A three-state model of the dipole moment μ_z of ZnS, bounded by hand

ZnS has a bond of 2.08 Å, with z pointing from Zn to S. Take the Coulomb Hamiltonian Ĥ of 6 electrons (40 more are frozen) in 9 orbitals: 11σ² 5π⁴ of Hartree–Fock (RHF) in cc-pVTZ, and the span of their 6 most occupied MP2 natural virtuals. A is the dipole moment μ_z, Σqz over all charges q, about the centre of nuclear charge (in D).

Keep only the RHF determinant Φ and the normalized parts 11σ 5π → 12σ 6π of ĤΦ and 11σ → 12σ of AΦ. In that order, rounding defines a finite model. With rows separated by semicolons, the energy above Φ's, in 0.01 Eh, is
H = [0, 14, 0; 14, 80, 4; 0, 4, 29],
and A = −7.265 + 0.1B, with
B = [0, 0, 70; 0, 76, 58; 70, 58, 42].
Enclose ⟨B⟩ in the lowest eigenvector ψ of H, whose eigenvalue is E₀. Bounds are rounded outwards.

The bounds on s² and 2sΔ, and the second proof's energy U, are rounded up before they are used. Widths and the percentage come from the printed numbers.

Without its first row and column, H has Gershgorin discs that start at 80 − 4 = 76 and 29 − 4 = 25. By interlacing, its second eigenvalue is at least β = 25. The discs of B give −86 ≤ B ≤ 170. A trial vector with mean energy U and variance σ² is within an angle of ψ whose sine s obeys s² ≤ σ²/(σ² + (β − U)²). If B has mean b and variance Δ² in it, splitting ψ along and across it gives b − 2sΔ − s²(b + 86) ≤ ⟨B⟩ ≤ b + 2sΔ + s²(170 − b).

Φ itself has U = b = 0, σ² = 14² = 196 and Δ² = 70² = 4900. So s² ≤ 196/(196 + 25²) ≈ 0.239, 2sΔ ≤ 68.5, and ⟨B⟩ lies in [−90, 110].

First-order perturbation theory gives (1, −14/80, 0/29), and 20 times that rounds to v = (20, −4, 0). Then v·v = 416, Hv = (−56, −40, −16) and Bv = (0, −304, 1168), so U = −960/416 ≈ −2.30769, σ² = 4992/416 − U² ≈ 6.6746, b = 1216/416 ≈ 2.923 and Δ² = 1456640/416 − b² ≈ 3493. So s² ≤ 6.6746/(6.6746 + 27.308²) ≈ 0.00888, 2sΔ ≤ 11.2, and ⟨B⟩ lies in [−10, 16].

Correcting each entry but the first by its residual over H_ii − U gives (20, −4 + 49.2/82.3, 16/31.3), and 5 times that rounds to v = (100, −17, 3). Then v·v = 10298, Hv = (−238, 52, 19) and Bv = (210, −1118, 6140), so U = −24627/10298 ≈ −2.3914352, σ² = 59709/10298 − U² ≈ 0.079154, b = 58426/10298 ≈ 5.674 and Δ² = 38993624/10298 − b² ≈ 3754. So s² ≤ 0.079154/(0.079154 + 27.391²) ≈ 0.000106, 2sΔ ≤ 1.27, and ⟨B⟩ lies in [4.3, 7.0].

Correcting each entry but the first by its residual over H_ii − U gives (100, −17 − 11.3/82.4, 3 − 26.2/31.4), and 5 times that rounds to v = (500, −86, 11). Then v·v = 257517, Hv = (−1204, 164, −25) and Bv = (770, −5898, 30474), so U = −616379/257517 ≈ −2.39354683, σ² = 1477137/257517 − U² ≈ 0.0070092, b = 1227442/257517 ≈ 4.766 and Δ² = 964043980/257517 − b² ≈ 3721. So s² ≤ 0.0070092/(0.0070092 + 27.394²) ≈ 9.35×10⁻⁶, 2sΔ ≤ 0.374, and ⟨B⟩ lies in [4.39, 5.15].

A second proof needs no gap. If H + λB − L is positive, its mean in ψ gives λ⟨B⟩ ≥ L − E₀ ≥ L − U, with U = −2.39354 from the last v. Each L is just under the lowest eigenvalue of H + λB, found numerically, at the best of 12 round λ of each sign. For λ = 0.001 and L = −2.38904 that matrix is [2.38904, 14, 0.07; 14, 82.46504, 4.058; 0.07, 4.058, 31.43104]. Eliminating from the last row up, exactly but shown rounded, leaves [2.388884, 13.990962; 13.990962, 81.94112], and finally 2.388884 − 13.990962²/81.94112 ≈ 1×10⁻⁵. All pivots are positive, so ⟨B⟩ ≥ (−2.38904 + 2.39354)/0.001 = 4.5.

For λ = −0.001 and L = −2.39848 that matrix is [2.39848, 14, −0.07; 14, 82.32248, 3.942; −0.07, 3.942, 31.35648]. Eliminating from the last row up, exactly but shown rounded, leaves [2.398324, 14.0088; 14.0088, 81.826909], and finally 2.398324 − 14.0088²/81.826909 ≈ 1×10⁻⁵. All pivots are positive, so ⟨B⟩ ≤ (−2.39848 + 2.39354)/(−0.001) = 4.94.

The second proof's interval is 1.7 times narrower than the first proof's best. Together they put ⟨B⟩ in [4.5, 4.94], and this model's ⟨A⟩ in [−6.815, −6.771] D. Diagonalization (uncertified) gives E₀ = −2.39363, a second eigenvalue of 28.7 against β = 25, and ⟨B⟩ = 4.719, of whose size the width is 9.3%. With all ¹A₁ states of these orbitals, ⟨A⟩ would be −6.78; the bounds cover neither the truncation nor the rounding.